Raising a lower bound a few pairs of Majorana operators at a time: two C–H σ bonds of methyl hypochlorite

Methyl hypochlorite (CH₃ClO, SMILES COCl). Bond lengths in Å: C–H4, C–H5 1.09. We keep 4 electrons in 4 delocalized RHF/6-31G orbitals, named by their main parts, and freeze the other 30. Filled in the mean field: 1 = σ(C–H4) + σ(C–H5), 2 = σ(C–H4) − σ(C–H5). Empty: 3 = σ*(C–H5) + σ*(C–H4), 4 = σ*(C–H5) − σ*(C–H4).

Let a_p and b_p remove an up and a down electron from orbital p, and E_pq = a_p†a_q + b_p†b_q. Then H = Σ h_pq E_pq + ½ Σ (pq|rs) (E_pq E_rs − δ_qr E_ps) is defined by these rounded integrals, with h_pq = h_qp and (pq|rs) = (qp|rs) = (rs|pq). Any others are set to zero. That can drop small repulsion integrals, apart from their mean field, which we add to h. With that and the rounding, this H is only a model of the active space. Energies are in millihartree.
h11 = −2349, h22 = −2056, h33 = −1353, h44 = −1294, h13 = −233, h24 = 120
(11|11) = 609, (11|22) = 532, (11|33) = 559, (11|44) = 516, (22|22) = 529, (22|33) = 502, (22|44) = 520, (33|33) = 546, (33|44) = 504, (44|44) = 542
(12|12) = 139, (13|13) = 116, (14|14) = 54, (23|23) = 68, (24|24) = 120, (34|34) = 108
(11|13) = 91, (11|24) = −20, (22|13) = 42, (22|24) = −40, (33|12) = −6, (33|13) = 68, (33|24) = −8, (33|34) = 6, (44|12) = 6, (44|13) = 42, (44|24) = −52
(12|14) = 39, (12|23) = −58, (12|34) = −110, (13|24) = −82, (14|23) = −56, (14|34) = −50, (23|34) = 65

Number the spin orbitals so that c_p = a_p and c_(p+4) = b_p. Take the Majorana operators x_j = c_j† + c_j and w_j = c_j† − c_j, the second without its usual factor of i, to keep everything real. They all anticommute, and x_j† = x_j, w_j† = −w_j, x_j² = 1 and w_j² = −1. The occupation of spin orbital j is (1 − x_j w_j)/2. Then H is the average of this sum and its image under the exchange of up and down, j ↔ j + 4:
−3665 + 592 x1w1 + 15.5 x1w3 − 15.5 w1x3 + 401 x2w2 + 6 x2w4 − 6 w2x4 − 339 x3w3 − 3 x3w4 + 3 w3x4 − 376 x4w4 + 196.5 x1w1x2w2 − 29.5 x1w1x2w4 + 29.5 x1w1w2x4 + 221.5 x1w1x3w3 + 231 x1w1x4w4 + 152.25 x1w1x5w5 + 45.5 x1w3x5w5 − 45.5 w1x3x5w5 + 266 x1w1x6w6 − 10 x1w1x6w8 + 10 x1w1w6x8 + 279.5 x1w1x7w7 + 258 x1w1x8w8 + 50 x1x2w2w3 + 13 x1x2w3w4 − 3 x1w2x3w3 − 27 x1w2x3w4 + 14 x1w2w3x4 + 3 x1w2x4w4 + 34.75 x1w2x5w6 + 19.5 x1w4x5w6 − 69.5 x1w2w5x6 − 19.5 w1x4x5w6 − 29 x1w2x6w7 + 29 x1w2w6x7 − 3 x1w2x7w7 − 55 x1w2x7w8 + 55 x1w2w7x8 + 3 x1w2x8w8 + 46 x1w3x4w4 + 29 x1w3x5w7 − 58 x1w3w5x7 + 21 x1w3x6w6 − 41 x1w3x6w8 + 41 x1w3w6x8 + 34 x1w3x7w7 + 21 x1w3x8w8 + 13.5 x1w4x5w8 − 19.5 x1w4w5x6 − 27 x1w4w5x8 − 28 x1w4x6w7 + 28 x1w4w6x7 − 25 x1w4x7w8 + 25 x1w4w7x8 − 50 w1x2w2x3 + 3 w1x2x3w3 + 14 w1x2x3w4 − 27 w1x2w3x4 − 3 w1x2x4w4 + 34.75 w1x2w5x6 + 19.5 w1x4w5x6 + 29 w1x2x6w7 − 29 w1x2w6x7 + 3 w1x2x7w7 + 55 w1x2x7w8 − 55 w1x2w7x8 − 3 w1x2x8w8 + 13 w1w2x3x4 − 46 w1x3x4w4 + 29 w1x3w5x7 − 21 w1x3x6w6 + 41 w1x3x6w8 − 41 w1x3w6x8 − 34 w1x3x7w7 − 21 w1x3x8w8 + 13.5 w1x4w5x8 + 28 w1x4x6w7 − 28 w1x4w6x7 + 25 w1x4x7w8 − 25 w1x4w7x8 + 217 x2w2x3w3 + 200 x2w2x4w4 + 132.25 x2w2x6w6 − 20 x2w4x6w6 + 20 w2x4x6w6 + 251 x2w2x7w7 + 260 x2w2x8w8 − 36.5 x2x3w3w4 + 17 x2w3x6w7 − 34 x2w3w6x7 + 32.5 x2w3x7w8 − 32.5 x2w3w7x8 + 30 x2w4x6w8 − 60 x2w4w6x8 − 4 x2w4x7w7 − 26 x2w4x8w8 + 36.5 w2x3w3x4 + 17 w2x3w6x7 − 32.5 w2x3x7w8 + 32.5 w2x3w7x8 + 30 w2x4w6x8 + 4 w2x4x7w7 + 26 w2x4x8w8 + 198 x3w3x4w4 + 136.5 x3w3x7w7 + 3 x3w4x7w7 − 3 w3x4x7w7 + 252 x3w3x8w8 + 27 x3w4x7w8 − 54 x3w4w7x8 + 27 w3x4w7x8 + 135.5 x4w4x8w8

E₀ is the lowest energy of this finite-basis H for N↑ = 2 up and N↓ = 2 down electrons. ⟨H⟩ is linear in the moments, the expectation values of products of Majorana operators. As H is real, we can take the state to be real. Then products that are minus their own adjoint have moment zero, and so do those that change N↑ by an odd number. We also average the state over the exchange, so that images have the same moment. Minimizing ⟨H⟩ over all values of the moments that meet a chosen set of necessary conditions is a semidefinite program, and gives a lower bound (the moment or sum-of-squares hierarchy, or bootstrap).

The conditions that we impose are:
- Box bounds: every moment is within ±1.
- The square O†O has ⟨O†O⟩ ≥ 0 for every real combination O of the operators in a chosen basis, so that their moment matrix ⟨A†B⟩ is positive semidefinite. The basis can hold 1 and any product of two Majorana operators. The matrix has two blocks: mixed, for those that change N↑ by one, and same-spin, for the others. A moment enters the program when it first appears in H or in a condition, so a larger basis can bring new unknowns. So we test a candidate on the known part of its matrix, leaving out the operators whose products with it are new moments.
- Sum rules: ⟨(2N↑ − 4)P⟩ = ⟨(2N↓ − 4)P⟩ = 0 for every operator P that the basis can hold, where 2N↑ = 4 − x1w1 − x2w2 − x3w3 − x4w4 and 2N↓ = 4 − x5w5 − x6w6 − x7w7 − x8w8.

This H is small enough to diagonalize, so we do that first. To make a trial state, we take the main kets of the exact lowest state, and optimize and round their amplitudes. This trial state, which we don't normalize, gives an upper bound. Its kets give the occupations of the spin orbitals, whose creators stand in that order.
ψ = 200|11001100⟩ − 15|10011001⟩ − 12|01100110⟩ − 9|10010110⟩ − 9|01101001⟩ − 8|10101010⟩ − 8|01011010⟩ − 8|10100101⟩ − 5|01010101⟩ + 2|00111100⟩ + 2|11000011⟩ + 2|00110011⟩
Its energy is U ≈ −5854.014, and its correlation energy, counted from its first ket, is 32. By the gap we mean U minus the lower bound, and by a gain or loss a rise or fall of the lower bound. We also use E₀ to judge our progress and decide when to stop.

We start with these operators in the basis:
Block same-spin: all but x1x2, x1x3, x1x4, w1w2, w1w3, w1w4, x2x3, x2x4, w2w3, w2w4, x3x4, w3w4, x5x6, x5x7, x5x8, w5w6, w5w7, w5w8, x6x7, x6x8, w6w7, w6w8, x7x8 and w7w8
The bound is then −6180.

At each step we look for single operators or small groups that would rule out the current minimizer, and shortlist them, mainly by cheap estimates that use ψ. We try each candidate by solving again, and keep the one that raises the bound most per operator. Those that we show or work through are picked afterwards: the winner, and a sample that favours large gains and violations. Choices are made before rounding, and ties or very near ties are broken arbitrarily. Gains, losses and computed bounds follow from the rounded gaps, so a very small gain or loss shows as zero. Moments, matrix entries, weights and other diagnostics are each rounded from unrounded values, so they can disagree in the last digits, or show as zero when small. Numbers are computed in floating point unless they are called proved. Proved bounds are rounded outwards, and the windows between them come from the printed numbers, as do percentages. By the minimizer we mean the optimal moments, taken near their analytic centre if they aren't unique.

The dual solution is a certificate: it writes ⟨H⟩ as the bound plus nonnegative terms, such as weighted squares. A term's slack is its value in ψ, so the slacks add up to the gap and show where the bound, or ψ, falls short. In a tight certificate, an operator's square can therefore have a large weight only if the operator nearly annihilates ψ. A certificate's split into squares isn't unique, so squares that we quote in different places can come from different splits.

Step 1. The gap is 326. We try 29 candidates.
Terms with most slack, taking at most one from each block: the square of w2x4 − x6w8 − x2w4 + w6x8 + … with weight 13 has 154.
The off-diagonal moments that lower the minimizer's energy most, relative to ψ, are ⟨x2w4w6x8⟩ = 1.00 (0.15 in ψ; coefficient −60 in ⟨H⟩, counting every term with this moment), ⟨x1w3w5x7⟩ = 1.00 (0.12 in ψ; coefficient −58 in ⟨H⟩) and ⟨x2w3w6x7⟩ = 1.00 (0.08 in ψ; coefficient −34 in ⟨H⟩).
As a check, we then solve for each operator not yet in block same-spin, with these gains: x1x2 → 0; x1x3 → 108; x1x4 → 51; w1w2 → 0; w1w3 → 108; w1w4 → 51; x2x3 → 61; x2x4 → 110; w2w3 → 61; w2w4 → 110; x3x4 → 0; w3w4 → 0; x5x6 → 0; x5x7 → 108; x5x8 → 51; w5w6 → 0; w5w7 → 108; w5w8 → 51; x6x7 → 61; x6x8 → 110; w6w7 → 61; w6w8 → 110; x7x8 → 0; w7w8 → 0.
The best of these is also the best of our candidates. We keep x2x4. To see why x2x4 and x2w4 go together, note that x2x4|11001100⟩ = x2w4|11001100⟩. So this ket of ψ is annihilated by x2x4 − x2w4. Its square averages to 0.040 in ψ, against 1.0 for x2x4 alone. The new certificate has x2x4 in the square of x2x4 − 0.87 x2w4 + 0.14 w2x4 + 0.14 w6x8 + …, with weight 359.

If a square averages to −v at the minimizer, forcing it up to zero should raise the bound by about kv²/2, where k is its stiffness. A new operator often gains more than that, since it allows other squares too. One extra solve gives the stiffness of every square: 1/k = gᵀ(∇²Φ)⁻¹g, where g is the gradient of that average with respect to the independent moments, and Φ = −μ Σ log det is the interior-point solver's barrier, summed over the blocks and scalar inequalities, at the central path's point with μ = gap/200.

Step 2. The gap is 216.1. We try 27 candidates, and show 12.
Terms with most slack: the square of x2w3 − w2x3 + x6w7 − w6x7 + … with weight 8.2 has 102.
(a) The minimizer has ⟨w2x3w6x7⟩ = −1.00 (−0.08 in ψ; coefficient 17 in ⟨H⟩) and ⟨x3w3⟩ = 1.00. For O = w2x7 − 0.7 w2w7 + 0.7 x3w6,
⟨O†O⟩ = 1.98 − 1.4⟨x3w3⟩ + 1.4⟨w2x3w6x7⟩ = 1.98 − 1.40 − 1.40 = −0.82, against 0.49 in ψ.
Adding w2x7, w2w7 and x3w6 would give the enlarged matrix the lowest eigenvalue −0.41, whose eigenvector's square has stiffness 55, which suggests a gain of 4.6. They gain 5.9. The new minimizer satisfies this square mainly by moving ⟨w2x3w6x7⟩ from −1.00 to −0.02.
(b) The minimizer has ⟨x1w3w5x7⟩ = 1.00 (0.12 in ψ; coefficient −58 in ⟨H⟩) and ⟨x1w1⟩ = −1. For O = x1w3 + 0.7 w1w3 − 0.7 w5x7,
⟨O†O⟩ = 1.98 + 1.4⟨x1w1⟩ − 1.4⟨x1w3w5x7⟩ = 1.98 − 1.40 − 1.40 = −0.82, against 0.44 in ψ.
Adding w1w3 would give eigenvalue −0.68 and stiffness 660, so we expect 153. It gains 97.4.
Gains from other candidates: x1x3 → 97.4; w1w4 → 49.2; x5x7 → 97.4; x5x8 → 49.2; w5w7 → 97.4; w5w8 → 49.2; x1x5, x1w5 and w4x8 → 6.9; x1x5, w1x5 and x4w8 → 6.9; x1w8, w1w8 and x4x5 → 6.9; w1x5, w1w5 and x4w8 → 6.9.
We keep w1w3. Note that w1w3|11001100⟩ = −x1w3|11001100⟩. So this ket of ψ is annihilated by w1w3 + x1w3. Its square averages to 0.032 in ψ, against 1.0 for w1w3 alone. The new certificate has w1w3 in the square of w1w3 + 0.86 x1w3 − 0.15 w1x3 − 0.1 w5x7 + …, with weight 433.

Step 3. The gap is 118.7. We try 26 candidates, and show 9.
Off the diagonal, the energy is lowered most by ⟨x2w3w6x7⟩ = 0.94 (0.08 in ψ; coefficient −34 in ⟨H⟩), ⟨x1w4w5x8⟩ = 0.94 (0.05 in ψ; coefficient −27 in ⟨H⟩), ⟨x2w3x6w7⟩ = −1.00 (−0.08 in ψ; coefficient 17 in ⟨H⟩) and ⟨w2x3w6x7⟩ = −1.00 (−0.08 in ψ; coefficient 17 in ⟨H⟩).
The minimizer has ⟨w2x3w6x7⟩ = −1.00 (−0.08 in ψ; coefficient 17 in ⟨H⟩) and ⟨x3w3⟩ = 0.99. For O = w6x7 + 0.7 w2x3 − 0.7 w6w7,
⟨O†O⟩ = 1.98 + 1.4⟨w2x3w6x7⟩ − 1.4⟨x3w3⟩ = 1.98 − 1.40 − 1.39 = −0.81, against 0.49 in ψ.
Adding w6w7 would bring in the new moments ⟨w1w3w6w7⟩ and ⟨x2x4w6w7⟩, and give eigenvalue −0.67 and stiffness 25, so we expect 5.6. It gains 56.0.
Other candidates:
add | lowest eigenvector of the enlarged matrix | eigenvalue −v | eigenvector's square in ψ | k | kv²/2 | gain
x1x4 | 0.6 x1x4 + 0.5 w1x4 − 0.5 x1w4 + 0.4 w5x8 + … | −0.67 | 0.57 | 24 | 5.4 | 43.6
w1w2 | 0.7 w1w2 + 0.4 x1w2 − 0.2 w6x7 + 0.2 w1x2 + … | −0.018 | 0.45 | 75 | <0.1 | 0.0
w1w4 | 0.6 w1w4 + 0.5 x1w4 − 0.5 w1x4 + 0.3 x5w8 + … | −0.67 | 0.57 | 24 | 5.4 | 43.0
x2x3 | 0.6 x2x3 − 0.5 x2w3 + 0.5 w2x3 − 0.4 x6w7 + … | −0.67 | 0.54 | 25 | 5.6 | 56.7
w2w3 | 0.6 w2w3 − 0.5 w2x3 + 0.5 x2w3 + 0.4 x6w7 + … | −0.67 | 0.54 | 25 | 5.6 | 56.0
w5w8 | 0.6 w5w8 + 0.5 x5w8 − 0.5 w5x8 + 0.3 x1w4 + … | −0.67 | 0.57 | 24 | 5.4 | 43.0
x1x8, w4x5, w4w5 | 0.7 w4w5 + 0.5 w4x5 + 0.5 x1x8 | −0.36 | 0.25 | 79 | 5.1 | 5.3
x1w8, w1w8, x4x5 | 0.7 w1w8 + 0.5 x1w8 + 0.5 x4x5 | −0.36 | 0.25 | 79 | 5.1 | 5.3
We keep x2x3. Note that x2x3|11001100⟩ = x2w3|11001100⟩. So this ket of ψ is annihilated by x2x3 − x2w3. Its square averages to 0.035 in ψ, against 1.0 for x2x3 alone. The new certificate has x2x3 in the square of x2x3 − 0.72 x2w3 + 0.31 w2x3 + 0.29 x1w4 + …, with weight 206.

Step 4. The gap is 62.0. We try 23 candidates, and show 9.
Terms with most slack: the square of x2x3 − 0.61 x2w3 − 0.53 w5x8 + 0.44 w2x3 + … with weight 52 has 47.
Off the diagonal, the energy is lowered most by ⟨x1w2w7x8⟩ = −0.59 (−0.02 in ψ; coefficient 55 in ⟨H⟩), ⟨w1x2x7w8⟩ = −0.58 (−0.02 in ψ; coefficient 55 in ⟨H⟩) and ⟨x1w4w5x8⟩ = 0.97 (0.05 in ψ; coefficient −27 in ⟨H⟩).
The minimizer has ⟨w1x4w5x8⟩ = −1.00 (−0.05 in ψ; coefficient 13.5 in ⟨H⟩) and ⟨x4w4⟩ = 0.98. For O = w1x4 − 0.7 w1w4 + 0.7 w5x8,
⟨O†O⟩ = 1.98 − 1.4⟨x4w4⟩ + 1.4⟨w1x4w5x8⟩ = 1.98 − 1.37 − 1.40 = −0.79, against 0.54 in ψ.
Adding w1w4 would give eigenvalue −0.66 and stiffness 340, so we expect 74, except that a gain can't exceed the gap. It gains 44.9.
Other candidates:
add | eigenvector | −v | in ψ | k | kv²/2 | gain
x1x4 | 0.6 x1x4 − 0.5 x1w4 + 0.5 w1x4 − 0.4 x5w8 + … | −0.66 | 0.58 | 270 | 59 | 41.9
w1w2 | 0.6 w1w2 + 0.4 x1w2 + 0.4 w1x2 + 0.3 w7x8 + … | −0.51 | 0.73 | 1.3 | 0.2 | 0.0
w2w3 | 0.6 w2w3 + 0.3 x2w3 − 0.3 w2x3 + 0.3 x1w2 + … | −0.053 | 1.0 | 2.0 | <0.1 | 2.2
x5x8 | 0.6 x5x8 − 0.5 x5w8 + 0.5 w5x8 − 0.4 x1w4 + … | −0.66 | 0.58 | 270 | 59 | 41.9
w5w8 | 0.6 w5w8 + 0.5 x5w8 − 0.5 w5x8 + 0.4 x1w4 + … | −0.66 | 0.58 | 330 | 72 | 42.3
x7x8 | 0.6 x7x8 − 0.4 x7w8 − 0.4 w7x8 − 0.3 x1w2 + … | −0.47 | 0.75 | 1.3 | 0.1 | 0.1
w7w8 | 0.6 w7w8 − 0.4 w7x8 − 0.4 x7w8 − 0.3 x1w2 + … | −0.47 | 0.75 | 1.3 | 0.1 | 0.0
x1x8, w1x8, w4w5 | 0.7 x1x8 + 0.5 w1x8 + 0.5 w4w5 | −0.38 | 0.27 | 680 | 49 | 26.8
We keep w1w4. Note that w1w4|11001100⟩ = −x1w4|11001100⟩. So this ket of ψ is annihilated by w1w4 + x1w4. Its square averages to 0.032 in ψ, against 1.0 for w1w4 alone. The new certificate has w1w4 in the square of w1w4 + 0.9 x2x3 + 0.65 x1w4 − 0.6 x2w3 + …, with weight 110.

Step 5. The gap is 17.14. We try 21 candidates, and show 9.
Terms with most slack: the square of x2x3 + 0.86 w1w4 − 0.67 x2w3 + 0.6 x1w4 + … with weight 132 has 8.1.
The minimizer has ⟨x1w2x5w6⟩ = −1.00 (0.02 in ψ; coefficient 34.75 in ⟨H⟩) and ⟨x1w1⟩ = −0.97. For O = x1w2 + 0.7 w1w2 + 0.7 x5w6,
⟨O†O⟩ = 1.98 + 1.4⟨x1w1⟩ + 1.4⟨x1w2x5w6⟩ = 1.98 − 1.36 − 1.40 = −0.78, against 0.62 in ψ.
Adding w1w2 would give eigenvalue −0.65 and stiffness 0.40, so we expect 0.08. It gains 0.00. The new minimizer satisfies this square mainly by moving ⟨x1w2x5w6⟩ from −1.00 to −0.20.
Other candidates:
add | eigenvector | −v | in ψ | k | kv²/2 | gain
x1x2 | 0.6 x1x2 + 0.5 x1w2 + 0.5 w1x2 + 0.4 x5w6 + … | −0.65 | 0.64 | 0.40 | 0.08 | 0.00
x1x4 | 0.5 x1w4 − 0.5 x1x4 − 0.5 w1x4 + 0.5 w1w4 + … | −0.024 | 0.019 | 2600 | 0.75 | 1.75
w2w3 | 0.5 x2w3 + 0.5 w2w3 − 0.5 w2x3 − 0.5 x2x3 + … | −0.024 | 0.016 | 1900 | 0.55 | 2.15
x5x6 | 0.6 x5x6 + 0.5 x5w6 + 0.5 w5x6 + 0.4 x1w2 + … | −0.65 | 0.64 | 0.40 | 0.08 | 0.00
x5x8, w5w8 | 0.5 x5w8 − 0.5 x5x8 − 0.5 w5x8 + 0.5 w5w8 + … | −0.024 | 0.019 | 2600 | 0.75 | 1.75
w5w6 | 0.6 w5w6 + 0.5 x5w6 + 0.5 w5x6 + 0.4 x1w2 + … | −0.65 | 0.64 | 0.40 | 0.08 | 0.00
x1x5, w2x6, w2w6 | 0.7 w2w6 + 0.5 x1x5 + 0.5 w2x6 | −0.39 | 0.33 | 1.3 | 0.10 | 0.00
x1x6, x1w6, w2x5 | 0.7 x1w6 + 0.5 w2x5 + 0.5 x1x6 | −0.39 | 0.33 | 1.3 | 0.10 | 0.00
We keep w2w3. Note that w2w3|11001100⟩ = −x2w3|11001100⟩. So this ket of ψ is annihilated by w2w3 + x2w3. Its square averages to 0.043 in ψ, against 1.0 for w2w3 alone. The new certificate has w2w3 in the square of x2w3 − 0.59 x2x3 − 0.51 x1w4 + 0.45 w2w3 − 0.11 x1w2 + …, with weight 133, and its cross terms with w2w3 supply 14 of the coefficient 15.5 of ⟨x1w3⟩ in ⟨H⟩.

Step 6. The gap is 14.99. We try 19 candidates, and show 10.
add | eigenvector | −v | in ψ | k | kv²/2 | gain
x1x2 | 0.5 x1x2 + 0.4 w1x2 + 0.3 x6w8 + 0.3 w6x8 + … | −0.0091 | 0.026 | 12 | <0.01 | 0.01
x1x4 | 0.6 w1x4 + 0.5 x1x4 − 0.4 w1w4 − 0.3 x1w4 + … | −0.0074 | 0.015 | 12000 | 0.33 | 0.46
w2w4 | 0.6 w1w3 − 0.6 w2w4 + 0.3 x1w3 − 0.3 w1x3 + … | −0.035 | 0.0019 | 13000 | 8.0 | 6.73
w3w4 | 0.5 w3w4 + 0.3 x6w7 + 0.3 w6x7 + 0.3 w5x8 + … | −0.0087 | 0.043 | 15 | <0.01 | 0.01
x5x8 | 0.7 w5x8 + 0.5 x5x8 + 0.3 w1x4 + 0.2 x1w4 + … | −0.0022 | 0.015 | 2100 | 0.01 | 0.07
x5x8, w5w8 | 0.6 w5x8 + 0.5 x5x8 − 0.4 w5w8 − 0.3 x5w8 + … | −0.0074 | 0.015 | 13000 | 0.36 | 0.46
w5w6 | 0.5 w5w6 + 0.3 x2w4 + 0.3 w2x4 + 0.3 x1w3 + … | −0.0088 | 0.027 | 12 | <0.01 | 0.01
w5w7, w6w8 | 0.6 w5w7 − 0.6 w6w8 − 0.3 x6w8 + 0.3 x5w7 + … | −0.035 | 0.0019 | 13000 | 8.0 | 6.73
x6x8, w6w8 | 0.5 x6w8 − 0.5 w6x8 − 0.5 x6x8 + 0.5 w6w8 + … | −0.0095 | 0.0031 | 11000 | 0.50 | 0.67
x7x8 | 0.5 x7x8 − 0.3 w7x8 + 0.3 w2x3 + 0.3 x2w3 + … | −0.0089 | 0.042 | 16 | <0.01 | 0.01
We keep w2w4. The new certificate has w2w4 in the square of w2w4 − 0.99 w1w3 − 0.68 w2x4 − 0.57 x1w3 + …, with weight 136.

Step 7. The gap is 8.26. We try 36 candidates, and show 5.
Off the diagonal, the energy is lowered most by ⟨x1w3w5x7⟩ = 0.21 (0.12 in ψ; coefficient −58 in ⟨H⟩), ⟨x2w4w6x8⟩ = 0.22 (0.15 in ψ; coefficient −60 in ⟨H⟩) and ⟨x2w3w6x7⟩ = 0.19 (0.08 in ψ; coefficient −34 in ⟨H⟩).
Gains from some candidates: x1x2 and w1w2 → 0.04; x1x4 → 0.01; x5x6 and w5w6 → 0.04; w5w6 and x7x8 → 0.00; x7x8 → 0.00.
A larger group can help where its members can't. So when progress is slow, we may also add many of a block's operators at once, and repeatedly drop those that the certificate needs least. Of the groups along the way that are small enough for one step (never over 14) and keep over 15% of the gain that the pruning starts with, we take the one that gains most per operator. Blocks that lack fewer than four operators are left out. A dash means that the operators added gain too little to be worth pruning, or that pruning left no such group. In block mixed the pruning starts from only 40 of the missing operators.
block | missing operators | gain from all | group left by pruning | its gain | per operator
same-spin | 18 | 0.08 | – | – | –
mixed | 64 | 4.88 | x1x5, w1x5, w1w5, x3w7 | 1.52 | 0.38
We keep x1x5, w1x5, w1w5 and x3w7.

Step 8. The gap is 6.74. We try 29 candidates, and show 8.
Terms with most slack: the square of w1x5 + 0.49 x1x5 + 0.49 w1w5 + 0.19 x3w7 with weight 86 has 1.4; the square of x2x4 + 0.95 x8w8 + 0.87 x6w6 − 0.79 w1w3 + … with weight 22 has 1.3.
The minimizer has ⟨x1w4x5w8⟩ = −0.174 (−0.05 in ψ; coefficient 13.5 in ⟨H⟩), ⟨x1w3w5x7⟩ = 0.191 (0.12 in ψ; coefficient −58 in ⟨H⟩) and ⟨x1w1⟩ = −0.980. For O = x1x5 + w1x5 + 0.2 x3w7 + 0.2 w4w8,
⟨O†O⟩ = 2.08 + 2⟨x1w1⟩ + 0.4⟨x1w4x5w8⟩ − 0.4⟨x1w3w5x7⟩ = 2.080 − 1.960 − 0.070 − 0.076 = −0.026, against 0.044 in ψ.
Adding w4w8 would bring in the new moment ⟨w1w4w5w8⟩, and give eigenvalue −0.013 and stiffness 8700, so we expect 0.74. It gains 0.54.
Gains from other candidates: x1x3 → 0.01; w5w6 → 0.00; x7x8 → 0.00; x2x6 and w3w7 → 0.52; w2w6 and x3x7 → 0.55; x3x7 and w3x7 → 0.02; x4x8 → 0.51.
We keep w4w8.

Step 9. The gap is 6.20. We try 29 candidates, and show 9.
(a) The minimizer has ⟨w1w4w5w8⟩ = 0.08 (−0.05 in ψ; coefficient 0 in ⟨H⟩), ⟨w1x4w5x8⟩ = −0.12 (−0.05 in ψ; coefficient 13.5 in ⟨H⟩) and ⟨x4w4⟩ = 0.97. For O = w1x4 − w1w4 + w5x8 − w5w8,
⟨O†O⟩ = 4 − 4⟨x4w4⟩ + 2⟨w1x4w5x8⟩ − 2⟨w1w4w5w8⟩ = 4.00 − 3.88 − 0.24 − 0.16 = −0.28, against 0.073 in ψ.
Adding w5w8 would bring in 5 new moments, and give eigenvalue −0.10 and stiffness 170, so we expect 0.85. It gains 0.37.
(b) The minimizer has ⟨w3x4w7x8⟩ = −0.62 (0.02 in ψ; coefficient 27 in ⟨H⟩) and ⟨x3w3⟩ = 0.98. For O = w3w7 − 0.8 x3w7 + 0.5 x4x8,
⟨O†O⟩ = 1.89 − 1.6⟨x3w3⟩ + ⟨w3x4w7x8⟩ = 1.89 − 1.57 − 0.62 = −0.30, against 0.33 in ψ.
Adding w3w7 and x4x8 would bring in the new moments ⟨x1x4x5x8⟩, ⟨w1w3w5w7⟩ and ⟨w3w4w7w8⟩, and give eigenvalue −0.17 and stiffness 0.89, so we expect 0.01. They gain 0.36, and separately they gain 0.00 and 0.36.
Gains from other candidates: x3x4 → 0.00; w3w4 → 0.00; x5x6 → 0.00; x3x7 → 0.00; w3x7, x4x8 and x4w8 → 0.43; x4x8 → 0.36; x4w8 → 0.30.
We keep w5w8.

Step 10. The gap is 5.83. We try 29 candidates, and show 8.
add | eigenvector | −v | in ψ | k | kv²/2 | gain
x1x3 | 0.6 x1x3 − 0.5 w2w4 + 0.4 w1x3 + 0.3 w2x4 + … | −0.0032 | 0.0090 | 10000 | 0.05 | 0.08
x1x4 | 0.4 w1x4 + 0.4 w5x8 + 0.4 x5w8 + 0.3 x1x4 + … | −0.0028 | 0.79 | 0.32 | <0.01 | 0.03
x3x4 | 0.6 x3x4 − 0.4 w3x4 − 0.4 x3w4 − 0.3 w7x8 + … | −0.53 | 0.72 | 0.13 | 0.02 | 0.01
w3w4 | 0.6 w3w4 − 0.4 x3w4 − 0.4 w3x4 − 0.3 x7w8 + … | −0.53 | 0.72 | 0.13 | 0.02 | 0.00
x5x6 | 0.6 x5x6 + 0.4 w5x6 + 0.4 x5w6 + 0.3 x3w4 + … | −0.41 | 0.78 | 0.13 | 0.01 | 0.00
w7w8 | 0.6 w7w8 − 0.4 x7w8 − 0.4 w7x8 − 0.3 x3w4 + … | −0.53 | 0.72 | 0.13 | 0.02 | 0.00
x2x6 | 0.7 w1w5 + 0.7 w1x5 + 0.2 x2x6 + 0.1 x3w7 + … | −0.050 | 0.061 | 2.4 | <0.01 | 0.00
w2x6, x4x8, x4w8 | 0.8 x4w8 − 0.4 x4x8 − 0.4 w4w8 + 0.2 w2x6 + … | −0.028 | 0.0078 | 4900 | 1.9 | 0.73
We keep w2x6, x4x8 and x4w8.

Step 11. The gap is 5.10. We try 48 candidates, and show 6.
Gains from some candidates: x1x3 → 0.05; w3w4 → 0.00; w7w8 → 0.00; x3x5 → 0.00; x3x7 → 0.08; w3w7 → 0.06.
We again add many operators at once and prune them. In block mixed the pruning starts from only 40 of the missing operators.
block | missing operators | gain from all | group left by pruning | its gain | per operator
same-spin | 17 | 0.11 | – | – | –
mixed | 56 | 1.80 | x1x7, x1w7, w1x7, w1w7, x2x8, x2w8, w2x8, w2w8, x3w5, x3x7, w3w7, x4x6, w4x6 | 1.24 | 0.10
We keep x1x7, x1w7, w1x7, w1w7, x2x8, x2w8, w2x8, w2w8, x3w5, x3x7, w3w7, x4x6 and w4x6.

Step 12. The gap is 3.86. We try 49 candidates, and show 4.
Gains from some candidates: w5w7 → 0.04; w6w8 → 0.02; x2x6 → 0.02; x3x5 → 0.05.
We again add many operators at once and prune them. In block mixed the pruning starts from only 40 of the missing operators.
block | missing operators | gain from all | group left by pruning | its gain | per operator
same-spin | 17 | 1.06 | x1x2, x1x3, w1w2, x3x4, w3w4, x7x8, w7w8 | 0.84 | 0.12
mixed | 43 | 0.56 | x1w5, x1x6, w1x6, w1w6, x2x5, x2x6, w2x5, w2w5, w2w6, x3x8, w3w8, x4x7, w4w7 | 0.32 | 0.025
We keep x1x2, x1x3, w1w2, x3x4, w3w4, x7x8 and w7w8.

At step 10 we also tried adding many operators at once and pruning them, but got no better small group. With 35 operators added, the bound is −5857.03 and the gap is 3.02. We stop here to keep the program small.

Gains from completing one block: same-spin → 0.22; mixed → 0.88.
Putting every allowed operator into the basis would leave a gap of 1.092.

To see which of the first 11 choices still matter, we take each out of the final basis in turn:
operators | gain when added | loss if removed now
x2x4 | 110 | 0.10
w1w3 | 97.4 | 5.99
x2x3 | 56.7 | 0.09
w1w4 | 44.9 | 4.83
w2w3 | 2.15 | 8.69
w2w4 | 6.73 | 6.40
x1x5, w1x5, w1w5, x3w7 | 1.52 | 2.94
w4w8 | 0.54 | 0.27
w5w8 | 0.37 | 0.00
w2x6, x4x8, x4w8 | 0.73 | 1.27
x1x7, x1w7, w1x7, w1w7, x2x8, x2w8, w2x8, w2w8, x3w5, x3x7, w3w7, x4x6, w4x6 | 1.24 | 1.99

The sum-of-squares certificate for the conditions that we chose, rounded to rational numbers and verified in exact arithmetic, proves E₀ ≥ −5857.03. These are some of its main squares:
weight | operator | slack
164 | w2w4 − 0.9 w1w3 − 0.56 w2x4 + 0.54 x2w4 + … | 0.13
140 | w2w3 − 0.94 w1w4 − 0.56 w2x3 + 0.56 x2w3 + … | 0.35
45 | w1x3 + 0.64 x1x3 − 0.62 w1w3 − 0.41 x2w4 + … | 0.27
33 | x1w3 − 0.67 x2w4 − 0.5 x1x3 + 0.48 w1w3 + … | 0.10
32 | w3x4 + 0.97 x1w2 − 0.83 w1x2 − 0.66 x3w4 + … | 0.67
26 | x4w8 + 0.92 x3w7 − 0.59 x4x8 − 0.51 w3w7 + … | 0.16

With the trial state, we have proved −5857.03 ≤ E₀ ≤ −5854.01, a window of 3.02, or 9.4% of ψ's correlation energy. Our earlier diagonalization gave E₀ ≈ −5854.07, so the lower bound is off by 2.96 and the upper by 0.06.